H in a slab of width 20 and in a magnetic field of 0.5, m = −1: a two-sided bound from Temple's inequality, and the terms that raise the lower bound

An electron moves at distance r from a nucleus of charge 1 fixed at the origin. A magnetic field of strength 0.5 is parallel to z. In the symmetric gauge, and with spin left out, it adds 0.5²/8 times the squared distance from the axis, and 0.5/2 times the angular momentum about it. A hard wall confines it to −5 ≤ z ≤ 15. E is the lowest level with angular momentum −1 about the z axis. In atomic units
  H = −∇²/2 + V, with V = −1/r + (r² − z²)/32 − 1/4.
The task is to bound E from both sides, without a basis set. Proved bounds are rounded outwards at each step, starting from unrounded values. The window and the final percentages come from the printed energies, and a number after “at most” is rounded up.

The configurations are |z| ≤ r with −5 ≤ z ≤ 15. The lowest state is unique and has no nodes beyond those that its symmetry forces, so it is χ times a function of r and z, where χ = x − iy. As ∇²χ = 0, ∇²(χf) = χΔf, where Δf = ∇²f + 2∇χ·∇f/χ. Then
  |∇r|² = 1, |∇z|² = 1, ∇r·∇z = z/r, Δr = 4/r, Δz = 0.

Let E₁ be the next level among states of this form, or the start of their continuum if there is none. On these states (H − E)(H − E₁) ≥ 0, as no level lies between. For a trial state with mean ⟨H⟩ < E₁ and variance σ² = ⟨H²⟩ − ⟨H⟩², that gives
  ⟨H⟩ − σ²/(E₁ − ⟨H⟩) ≤ E ≤ ⟨H⟩ (Temple's inequality).
E₁ may be replaced by a proved lower bound that is still above ⟨H⟩, but not by a variational estimate, which is too high. So first bound E₁ from below.

Leaving out the wall can only lower each level. Share the kinetic energy between K = −κ∇²/2 − 1/r and L = −η²∇²/2 + (r² − z²)/32 − 1/4, with κ + η² = 1.
Take K first. This is hydrogen-like, with levels −1/(2κn²), and among all states with this angular momentum about the axis there is one with n = 2 below those with n = 3. So its two lowest levels are at least K₀ = −1/(8κ) and K₁ = −1/(18κ).
Now take L. This is an oscillator with frequencies 0.25η across the axis and 0 along it, whose potential is lowest at −0.25. Motion along the axis is free, so the spectrum is continuous from its lowest point. So its two lowest levels are at least L₀ = 0.5η − 0.25 and L₁ = 0.5η − 0.25.
By Weyl's inequality, E₁ is at least K₁ + L₀ and at least K₀ + L₁. Scan η from 0 to 0.95 in steps of 0.05. Some of the results, including the best, are:
  η | K₁ + L₀ | K₀ + L₁
  0 | −0.306 | −0.375
  0.3 | −0.162 | −0.238
  0.6 | −0.037 | −0.146
  0.9 | −0.093 | −0.458
  0.75 | −0.002 | −0.161
The best is η = 0.75, which proves E₁ ≥ −0.002.

So use E₁ ≥ −0.002. Now take ψ = χwP exp(−S), where w = 75 + 10z − z² vanishes on the wall. For any function g,
  H(χg exp(−S)) = χ(Wg + ∇S·∇g − Δg/2) exp(−S), with W = V + ΔS/2 − |∇S|²/2.
The variance is the mean square of Hψ/ψ − ⟨H⟩, the deviation of the local energy. Each round shows how much of it lies in a few regions, but chooses its term by scanning a fixed list of 18 terms for P and 3 for S. A constant in a denominator is tried at two values, and the better is used. Terms are ranked by the lower bound that they give. The best term, one of the next four, the one with the lowest ⟨H⟩ and a few drawn at random are shortlisted and optimized more thoroughly, and the best of them is kept. A large variational calculation, which is no part of the proof, is done first to set the regions and the constants, to measure gains and to judge when to stop.
The tables below are only computed. Those of the shortlists use unrounded values, and leave out near-ties with the best. For each state that is kept, P is optimized again after S is rounded, and ⟨H⟩ and σ² are enclosed by quadrature with rigorous error bounds.

Start with S = 0.9r and P = 1.
Then ⟨H⟩ ≈ −0.05323 and σ² ≤ 0.0447. Temple's correction is at most 0.0447/0.0512 ≤ 0.874, which proves −0.928 ≤ E ≤ −0.0532.

Round 1. Of four regions, which may overlap, those with the most variance are:
  region | probability | share of σ² | mean deviation there
  r < 1.4 | 11% | 34% | 0.24
  r > 4.2 | 12% | 42% | 0.24
  z > 2.3 | 8% | 12% | −0.03
With all the parameters optimized again for each shortlisted term:
  term | its coefficient | ⟨H⟩ | σ² | lower bound
  z²/r in P | 0.18 | −0.06353 | 0.0396 | −0.707
  r² − z² in S | 0.088 | −0.08626 | 0.00249 | −0.1158
  r²z in P | −0.0024 | −0.05652 | 0.0429 | −0.843
  r² in P | −0.014 | −0.06760 | 0.0270 | −0.479
Keep r² − z² in S. Rounded, S = 0.49r + 0.088(r² − z²) and P = 1.
Then ⟨H⟩ ≈ −0.08632 and σ² ≤ 0.00249. Temple's correction is at most 0.00249/0.0843 ≤ 0.0296, which proves −0.1160 ≤ E ≤ −0.0863.

Round 2. Of four regions, which may overlap, those with the most variance are:
  region | probability | share of σ² | mean deviation there
  r > 4.2 | 13% | 33% | 0.054
  z < −2 | 3% | 18% | −0.09
  z > 2.3 | 19% | 36% | 0.065
With all the parameters optimized again for each shortlisted term:
  term | its coefficient | ⟨H⟩ | σ² | lower bound
  rz² in P | −0.00090 | −0.08744 | 0.00234 | −0.1149
  1/(5 + r − z) in P | −1.9 | −0.09238 | 0.00129 | −0.1067
  r² in P | −0.010 | −0.08866 | 0.00206 | −0.1124
  r in P | −0.10 | −0.08832 | 0.00211 | −0.1128
  z in P | −0.12 | −0.09678 | 4.19×10⁻⁴ | −0.1012
Keep z in P. Rounded, S = 0.46r + 0.093(r² − z²) and P = 1 − 0.12z.
Then ⟨H⟩ ≈ −0.096757 and σ² ≤ 4.23×10⁻⁴. Temple's correction is at most 4.23×10⁻⁴/0.0947 ≤ 0.00447, which proves −0.10123 ≤ E ≤ −0.09675.
In one more round, the best term closes less than a fifth of the gap from the last table's best bound to the large calculation's E, so stop here.

The window is 0.0045 wide. The large variational calculation gives E ≈ −0.09717 and E₁ ≤ 0.101 (computed). So 91% of the window lies below E, and a better bound on E₁ could cut Temple's correction by at most 53%.